TM gap above band 4 of a hexagonal photonic crystal of round rods, with plane group p3m1

Light in the plane of an infinite crystal obeys −∇²E = (2πν)² εE, for the field perpendicular to the plane, where ν is 1 over the vacuum wavelength. The cell is spanned by two unit vectors 120° apart. With centres in fractional coordinates, ε = 9 in discs of radius 0.08 centred at (0.2, 0.4), (0.2, 0.8) and (0.6, 0.8); and ε = 2 elsewhere. Bound max ν₄(k) and min ν₅(k) over the Brillouin zone.

Bounds, including that on |k|, are rounded outwards (lower ones down, upper ones up). So are the percentages that bound gap/midgap, which come from the printed bounds on ν.

Wave vectors are listed in the reciprocal basis, so exp(2πi G·r) is periodic for integers G = (h, j), and |G|² = (4/3)[h² + hj + j²]. The discs fill f = 3×π×0.08²/(√3/2) ≈ 0.06965 of the cell. So ε has mean 2.488 and Fourier coefficients 7 × f F S, where F = 2J₁(x)/x at x = 2π|G| × radius, and S is the mean of exp(−2πi G·r) over the centres. These are the first few, with each entry calculated from unrounded values:

G | G² | x | F | S | coefficient
(1, 0) | 4/3 | 0.58 | 0.958 | −0.064 − 0.438i | −0.030 − 0.205i
(1, 1) | 4 | 1.01 | 0.879 | −0.206 | −0.088
(2, 0) | 16/3 | 1.16 | 0.841 | −0.436 − 0.709i | −0.179 − 0.291i
(2, 1) | 28/3 | 1.54 | 0.733 | 0.539 | 0.193
(3, 0) | 12 | 1.74 | 0.666 | −0.436 + 0.709i | −0.142 + 0.230i
(2, 2) | 16 | 2.01 | 0.573 | 0.539 | 0.151
(3, 1) | 52/3 | 2.09 | 0.544 | −0.206 | −0.055

Write [g] for a function's matrix in the kept plane waves. Ritz's method, with [ε], gives upper bounds. By Cauchy–Schwarz, multiplication by a positive g is at least the operator that is [1/g]⁻¹ on those waves and 0 on the rest. Apply that to g = c − ε, with a constant c > 9. The omitted waves then decouple and see ε = c. So replacing [ε] by c − [1/g]⁻¹ gives lower bounds, so long as each omitted wave has |k + G|² ≥ cν².

Symmetry and time reversal leave 1/12 of the zone, a triangle with corners Γ = (0, 0), M = (1/2, 0) and K = (1/3, 1/3). There |k| ≤ 0.66667, so c = (least omitted |G| − 0.66667)²/0.93², rounded down, serves up to ν = 0.93. Where a coarse search puts the edges:

waves | next G² | c | ν₄ at K | ν₅ at (1/12, 1/12) | time
13 | 16/3 | 3.12 | ≤ 0.749, no lower bound | ≤ 0.792, no lower bound | 4 ms
43 | 52/3 | 14.1 | [0.684, 0.725] | [0.764, 0.785] | 12 ms
121 | 48 | 45.3 | [0.7135, 0.7169] | [0.7801, 0.7820] | 73 ms
349 | 388/3 | 132 | [0.71587, 0.71656] | [0.78133, 0.78168] | 0.7 s

With 349 waves, the symmetry points and corners have:

k | vacuum ν² | ν₄ | ν₅
Γ | 0, 4/3 (×6) | [0.713, 0.714] | [0.801, 0.803]
M | 1/3 (×2), 1 (×2), 7/3 (×4) | [0.644, 0.645] | [0.860, 0.862]
K | 4/9 (×3), 16/9 (×3) | [0.715, 0.717] | [0.868, 0.869]

The quadratic form is convex in k. So on a triangle, the top Ritz value in the centre's four lowest states is greatest at a corner, and bounds ν₄ from above. Five triangles give ν₄ ≤ 0.7461, as the worst cell keeps the better bound that the same test gave on a larger cell, from which it was cut:

corners | its ν there | bound kept from a larger cell
Γ, (1/4, 0), (1/12, 1/12) | 0.7414, 0.6897, 0.7068 | –
(1/12, 1/12), (1/4, 0), (1/6, 1/6) | 0.7079, 0.6838, 0.6993 | –
(1/6, 1/6), (1/3, 1/12), K | 0.6989, 0.6849, 0.7367 | –
(1/4, 0), M, (1/6, 1/6) | 0.6761, 0.6496, 0.7170 | –
(1/3, 1/12), M, K | 0.6725, 0.6578, 0.7568 | 0.7461 on (1/6, 1/6), M, K

For ν₅, take the lower-bound form, replace it by its tangent in k at the centre, and add a large penalty, of rank four, on its own four lowest states there. The least eigenvalue is then at most ν₅², and concave in k, so it's least at a corner. Five triangles give ν₅ ≥ 0.7732:

corners | its ν there
Γ, (1/8, 0), (1/12, 1/12) | 0.7823, 0.7761, 0.7732
(1/12, 1/12), (1/4, 0), (1/6, 1/6) | 0.7733, 0.8029, 0.7994
(1/8, 0), (1/4, 0), (1/12, 1/12) | 0.7781, 0.8029, 0.7738
(1/6, 1/6), M, K | 0.7886, 0.8447, 0.8513
(1/4, 0), M, (1/6, 1/6) | 0.8063, 0.8509, 0.7832

Now bisect the worst cell repeatedly, each half keeping its parent's bound if that is better.

triangles | max ν₄ ≤ | min ν₅ ≥ | gap/midgap ≥ | time
1 + 1 | 0.7775 | 0.6747 | not proved | 0.2 s
5 + 5 | 0.7461 | 0.7732 | 3.5% | 1.6 s
20 + 20 | 0.7172 | 0.7784 | 8.1% | 7.6 s
80 + 80 | 0.7166 | 0.7793 | 8.3% | 27 s

So 0.7166 < ν < 0.7793 has no TM mode. Conversely ν₄ ≥ 0.71587 at K and ν₅ ≤ 0.7797 at (1/16, 1/16), which encloses both edges and limits the ratio to 8.6%. Before rounding, the cutoff's uncertainty in those two levels makes up nearly all of the enclosures' combined width. Those two Ritz states hold 54% and 12% of their electric energy where ε = 9.

TE modes fill this gap: band 4 runs from below 0.681 at M to above 0.875 at K.

With 151 waves and other sizes:

radius | max ν₄ | min ν₅
0.065 | [0.758, 0.764] | [0.792, 0.795]
0.075 | [0.726, 0.732] | [0.783, 0.786]
0.085 | [0.703, 0.706] | [0.772, 0.775]
0.095 | [0.687, 0.691] | [0.758, 0.762]

Raising ε anywhere lowers every frequency, so 0.732 < ν < 0.772 stays free of TM modes even if each radius errs independently by up to 0.005.